Lowest level of a polyomino of 18 squares with repulsive, free and hard walls

· · A B ·
· C D E F
G H I J K
L M N O P
Q R · · ·

In the union of these 18 unit squares, a particle has the energy ∫|∇ψ|² + ∮αψ², so that ∂ψ/∂n + αψ = 0 on the boundary. Here α = ∞ (hard, ψ = 0) along the top of C; α = 0 (free, or Neumann) along the left of GLQ and the right of FKP; and α = 5 on every other wall. Bound the lowest eigenvalue λ, in the continuum. Also bound s = ∫ψ² over the walls with α = 5, for the normalized ground state.

Bounds are rounded outwards (lower ones down, upper ones up). Gaps and the bounds on s come from the printed numbers.

Along a straight run of squares, the energy per unit probability is at least the lowest level of an interval with the same length and end coefficients.

direction | runs | length | α at the ends | level ≥
along x | AB | 2 | 5, 5 | 1.726
along x | CDEF | 4 | 0, 5 | 0.139
along x | GHIJK, LMNOP | 5 | 0, 0 | 0
along x | QR | 2 | 0, 5 | 0.510
along y | ADIN, BEJO | 4 | 5, 5 | 0.510
along y | CHMR | 4 | 5, ∞ | 0.559
along y | FKP, GLQ | 3 | 5, 5 | 0.856

No square's two runs are cheaper than I's, so slicing gives λ ≥ 0.51.

From above, try a piecewise bilinear ψ with these corner values:

 ·  ·  1  1  0  ·
 ·  0  0 10  5  4
 2  4 14 18 20 20
13 13 15 17 19 19
12 11  4  3  4  4
 2  2  0  ·  ·  ·

Summed over A to R, ∫|∇ψ|² = (346 + 364 + 736 + 1056 + 856 + 1444 + 610 + 430 + 58 + 30 + 6 + 16 + 372 + 948 + 1276 + 1350 + 544 + 400)/6 = 1807 and ∫ψ² = (472 + 754 + 1072 + 4488 + 6736 + 6124 + 2608 + 4960 + 9244 + 12336 + 13692 + 5410 + 4326 + 3894 + 4798 + 5436 + 1912 + 844)/36 = 14851/6. The integral of ψ² is 289/3 where α = 5. So λ ≤ 13732/14851 ≤ 0.9247.

Hersch's method gives each shared edge its own number p, and adds p∫ψ² over that edge to the energy on one side and −p∫ψ² on the other, which changes nothing in total. Each square then separates into intervals with these Robin coefficients at their ends (α at walls), and λ is at least the lowest square's level. The table gives each interval's two coefficients and its ground state, with rounded constants and coordinates measured within the square, and adds up the exact levels, each rounded down.

square | x ends: ground state | y ends: ground state | level ≥
A | (5, −0.12): sin(1.23x + 0.24) | (−1.1, 5): sinh(0.845(1−y) + 0.17) | 1.518 − 0.714 = 0.804
B | (0.12, 5): sin(1.39(1−x) + 0.27) | (−1.24, 5): sinh(1.06(1−y) + 0.22) | 1.922 − 1.126 = 0.796
C | (5, −0.75): sin(0.453x + 0.090) | (−0.79, ∞): sin(0.777(1−y)) | 0.205 + 0.604 = 0.809
D | (0.75, −0.1): cos(0.685x − 0.83) | (−0.33, 1.1): sin(0.568(1−y) + 0.48) | 0.469 + 0.322 = 0.791
E | (0.1, 0.25): cos(0.579x − 0.17) | (−0.28, 1.24): sin(0.679(1−y) + 0.50) | 0.335 + 0.460 = 0.795
F | (−0.25, 0): cosh(0.522(1−x)) | (−0.36, 5): sin(1.03(1−y) + 0.20) | −0.273 + 1.064 = 0.791
G | (0, −0.42): cosh(0.697x) | (−0.25, 5): sin(1.13(1−y) + 0.22) | −0.486 + 1.278 = 0.792
H | (0.42, −0.23): cos(0.296x − 0.96) | (0.07, 0.79): cos(0.839y − 0.083) | 0.087 + 0.703 = 0.790
I | (0.23, −0.08): cos(0.354x − 0.58) | (0.38, 0.33): cos(0.818y − 0.43) | 0.125 + 0.669 = 0.794
J | (0.08, 0): cos(0.279(1−x)) | (0.5, 0.28): cos(0.850y − 0.53) | 0.077 + 0.722 = 0.799
K | (0, 0): 1 | (0.5, 0.36): cos(0.893y − 0.51) | 0.798
L | (0, 0.05): cos(0.222x) | (0.57, 0.25): cos(0.864y − 0.58) | 0.049 + 0.747 = 0.796
M | (−0.05, 0.18): cos(0.340x + 0.15) | (1.05, −0.07): cos(0.822y − 0.91) | 0.115 + 0.675 = 0.790
N | (−0.18, −0.04): cosh(0.479(1−x) − 0.084) | (5, −0.38): sin(1.01y + 0.20) | −0.230 + 1.023 = 0.793
O | (0.04, −0.02): cos(0.138x − 0.28) | (5, −0.5): sin(0.880y + 0.17) | 0.019 + 0.774 = 0.793
P | (0.02, 0): cos(0.141(1−x)) | (5, −0.5): sin(0.880y + 0.17) | 0.019 + 0.774 = 0.793
Q | (0, 0.2): cos(0.433x) | (5, −0.57): sin(0.788y + 0.16) | 0.187 + 0.621 = 0.808
R | (−0.2, 5): sin(1.17(1−x) + 0.23) | (5, −1.05): sinh(0.757y + 0.15) | 1.372 − 0.573 = 0.799

Hence λ ≥ 0.790, set by H and M. Subdividing tightens this. Each row below uses the optimal p on its grid for the lower bound, and Rayleigh–Ritz with piecewise biquadratic functions for the upper one. Graded parts grow as 1:3:5:… from both ends.

parts per side | numbers p | functions | lower | upper | gap/upper | time
1 | 26 | 90 | 0.795 | 0.840 | 5.4% | 8 ms
2 equal | 124 | 324 | 0.816 | 0.836 | 2.4% | 20 ms
4 graded | 536 | 1224 | 0.8259 | 0.8330 | 0.85% | 60 ms
8 graded | 2224 | 4752 | 0.8297 | 0.8322 | 0.30% | 0.2 s
16 graded | 9056 | 18720 | 0.83105 | 0.83194 | 0.11% | 0.9 s

If α = 5 is changed to β, the old ground state shows that the new level is at most 0.83194 + (β − 5)s.

β | lower | upper | hence
2.5 | 0.6960 | 0.6975 | s ≤ 0.0544
4.5 | 0.8128 | 0.8143 | s ≤ 0.0383
5.5 | 0.8458 | 0.8472 | s ≥ 0.0277
7.5 | 0.8894 | 0.8909 | s ≥ 0.0229

The best biquadratic trial state has s = 0.0327, with 42.7% along the bottom of NOP, 19.5% along the top of F, 11.4% along the top of G, 6.6% along the bottom of QR and 19.8% along the other five.